Is there a gap in a qutrit chain with the moves 01 ↔ 20 and 02 ↔ 10?

Each site of an infinite chain has the states |0⟩, |1⟩, |2⟩, and H = Σhᵢ, where hᵢ acts on 2 consecutive sites as P₁ + P₂ + (1/2)P₃, with orthogonal projectors on
P₁: |01⟩ − |20⟩
P₂: |02⟩ − 3|10⟩
P₃: the span of |12⟩, |21⟩
Bound Δ, the infimum of the positive spectrum over all finite defects and domain walls between zero-energy states.

All bounds are rounded outwards (lower ones down, upper ones up).

The moves conserve the count N(1) + N(2). Up to period 3, the repeating patterns on which no term acts are 0, 1 and 2.

On 3 sites, h₁+h₂ splits the strings on which it acts into connected classes:
001 020 100: [[5,−5,0], [−5,6,−3], [0,−3,9]]/10, characteristic polynomial x(20x² − 40x + 19), eigenvalues 0, (10 − √5)/10, (10 + √5)/10
002 010 200: [[1,−3,0], [−3,14,−5], [0,−5,5]]/10, characteristic polynomial x(20x² − 40x + 11), eigenvalues 0, (10 − 3√5)/10, (10 + 3√5)/10
011 201 220: [[1,−1,0], [−1,2,−1], [0,−1,1]]/2, eigenvalues 0, 1/2, 3/2
012 202 210: [[10,−5,0], [−5,6,−3], [0,−3,14]]/10, characteristic polynomial 10x³ − 30x² + 25x − 4, eigenvalues 0.209, 1.22, 1.57
021 101 120: [[6,−3,0], [−3,14,−5], [0,−5,10]]/10, characteristic polynomial 10x³ − 30x² + 25x − 6, eigenvalues 0.430, 0.778, 1.79
022 102 110: [[1,−3,0], [−3,10,−3], [0,−3,9]]/10, eigenvalues 0, 7/10, 13/10
112 (and 3 more with this spectrum): 1/2
121 (and 1 more with this spectrum): 1

Lower bounds. Let εₘ be the least nonzero level of m consecutive terms with open ends. Terms more than 1 apart commute, so their products are ≥ 0, and ‖h‖ ≤ 1. Squaring the block and adding its translates, as Knabe did, then gives Δ ≥ (mεₘ − 1)/(m − 1), which no length below makes positive. A semidefinite program also looks for a γ for which H² − γH splits into positive m-term pieces and positive distant products, so Δ ≥ γ.
m | largest matrix | εₘ ≥ | in the class of | unknowns in the program | γ | seconds
2 | 3 | 0.2085 | 012 | 4 | fails (≈ −0.00055) | 0.02
3 | 6 | 0.1909 | 0012 | 30 | none | 0.04
4 | 10 | 0.1569 | 00012 | 170 | none | 0.08
5 | 20 | 0.1339 | 011111 | – | not run | 0.09
6 | 35 | 0.0990 | 0111111 | – | not run | 0.2
7 | 70 | 0.0761 | 01111111 | – | not run | 0.6

Upper bounds. H maps a finite defect in such patterns only to other shapes and positions of it, and any positive level among these is at least Δ (z is the Bloch phase per step, tried at ±1). A search of hundreds of defects for low levels gave these examples:
- …111 0 222… only hops, in steps of 1. On it 10H = 10 − 3z − 3z⁻¹. At z = 1 this is 2/5.
- …000 1 000… and …000 2 000… form a closed class, which travels in steps of 2. On it 10H = [[14,−5−3z⁻¹], [−5−3z,6]]. At z = 1 the lowest level is (5 − 2√5)/5 ≤ 0.1056.
- …222 0 111… only hops, in steps of 1. On it 2H = 2 − z − z⁻¹. Its rank is 0 at z = 1 but 1 at z = −1. So a band rises continuously from zero, as about 0.50 times the squared change in wave number.

Hence Δ = 0, and no block of any length could give a positive bound.